Local energies of the spin-1 Ising chain with a field along x

Each site n ∈ ℤ has a spin Sₙ of length 1 (ħ = 1), and

H = Σₙ [SᶻₙSᶻₙ₊₁ − Sˣₙ].

Bound the ground-state energy per site, e, by Barta's inequality with Jastrow functions.

Bounds are rounded outwards (lower ones down, upper ones and ⟨H⟩ up), but a fraction's decimal after ≈ is rounded to the nearest. Gaps come from the printed bounds.

No off-diagonal element in the z basis is positive. The ground state is then nonnegative, so for any ψ > 0, e is an average of the local energy Hψ/ψ per site over configurations, and at least its minimum. For spins of length s and z component m, put ψ = φ Π √binomial(2s, s + m). A step from m to m ± 1 then contributes s ∓ m in place of a square root. In patterns, +, 0 and − are m = 1, 0 and −1.

For φ = 1 the local energy is 0 on the repeated pattern +, −1 on 0, −2 on +−, −2/3 on ++0, −4/3 on ++− and −1.5 on +0+−, and a search of all patterns finds nothing lower than −2.

For φ = Πₙ u^((Sᶻₙ)²), lowering Sᶻₙ multiplies φ by u^(−2Sᶻₙ + 1) (with the values before the move).

pattern | local energy | at u = 8/5
+ | 1 − u⁻¹ | 0.3750
0 | −u | −1.6000
+0 | −0.5(u⁻¹ + u) | −1.1125
+− | −1 − u⁻¹ | −1.6250
+0+− | −0.5 − 0.75u⁻¹ − 0.25u | −1.3688

Each piece of the local energy depends on at most two consecutive spins, so a configuration is a path through overlapping words, and the lowest is a cycle. The table shows a few, including the lowest from a search of them all, the pattern +−, so e ≥ −1.625. In units of 1/40, the pieces that depend on a word's last spin and on none later add up to 15 on ++, −64 on +0, −65 on +−, −25 on 0+, −64 on 00, −25 on 0−, −65 on −+, −64 on −0, 15 on −−. Each is at least −65.

For φ = Πₙ u^((Sᶻₙ)²) v^(SᶻₙSᶻₙ₊₁), lowering Sᶻₙ multiplies φ by u^(−2Sᶻₙ + 1) v^(−Sᶻₙ₋₁ − Sᶻₙ₊₁).

pattern | local energy | at u = 4/3, v = 2/3
+ | 1 − u⁻¹v⁻² | −0.6875
0 | −u | −1.3333
+0 | −0.5u⁻¹ − 0.25(uv⁻² + uv²) | −1.2731
+− | −1 − u⁻¹v² | −1.3333
+0+− | −0.5 − 0.5u⁻¹v − 0.25u⁻¹v² − 0.125(uv⁻² + uv²) | −1.2824

With words of three spins, the search finds no cycle below the pattern 0, so e ≥ −4/3 ≈ −1.3333.

For φ = Πₙ u^((Sᶻₙ)²) v^(SᶻₙSᶻₙ₊₁) w^(SᶻₙSᶻₙ₊₂), lowering Sᶻₙ multiplies φ by u^(−2Sᶻₙ + 1) v^(−Sᶻₙ₋₁ − Sᶻₙ₊₁) w^(−Sᶻₙ₋₂ − Sᶻₙ₊₂).

pattern | local energy | at u = 9/7, v = 5/7, w = 15/13
+ | 1 − u⁻¹v⁻²w⁻² | −0.1450
0 | −u | −1.2857
+0 | −0.5u⁻¹w⁻² − 0.25(uv⁻² + uv²) | −1.0861
+− | −1 − u⁻¹v²w⁻² | −1.2981
+00− | −0.25 − 0.5u⁻¹v − 0.25(uv⁻¹w² + uvw⁻²) | −1.29934
+0+−0− | −1/3 − (2/3)u⁻¹vw⁻¹ − (1/6)(uv⁻²w² + uv²w⁻²) | −1.2956

With words of five spins, the search finds no cycle below the pattern +00−, so e ≥ −1.2994.

A matrix-product state of bond dimension 16 gives e ≤ −1.2558. Each row below optimizes one factor for every product of z components of its type and of even degree. The factors printed above were simplified, so a row of the same type can do better. A gap is the distance to −1.2558 as a fraction of |e| ≈ 1.2558.

products | factors | e ≥ | gap | some lowest patterns | ⟨H⟩ in ψ | time
one site | 1 | −1.619 | 29% | 0, +− | −0.894 | 0.01 s
pairs, distance ≤ 1 | 2 | −1.314 | 4.6% | 0, +0, +− | −1.175 | 0.01 s
pairs, distance ≤ 2 | 3 | −1.297 | 3.3% | +−, +−00, +0+−0− | −1.191 | 0.02 s
pairs, distance ≤ 3 | 4 | −1.292 | 2.9% | +−, +0+−, +−00 | −1.198 | 0.02 s
pairs, distance ≤ 4 | 5 | −1.290 | 2.7% | +−, +0−, +−+−00 | not computed | 0.1 s
degree ≤ 4, distance ≤ 2 | 8 | −1.273 | 1.4% | 0, +−, +0−0 | −1.219 | 0.02 s
degree ≤ 4, distance ≤ 3 | 17 | −1.2651 | 0.74% | 0, +−, 0− | −1.227 | 0.2 s

So local energies and that state give −1.2651 ≤ e ≤ −1.2558. The lower bound comes from the optimized factors of the row “degree ≤ 4, distance ≤ 3”, by a separate certificate that is not printed. For comparison, locally translation-invariant density matrices on four spins give e ≥ −1.2616 (0.08 s), a gap of 0.0058, which is 1.6 times narrower than the 0.0093 of local energies. Altogether, with those density matrices, −1.2616 ≤ e ≤ −1.2558.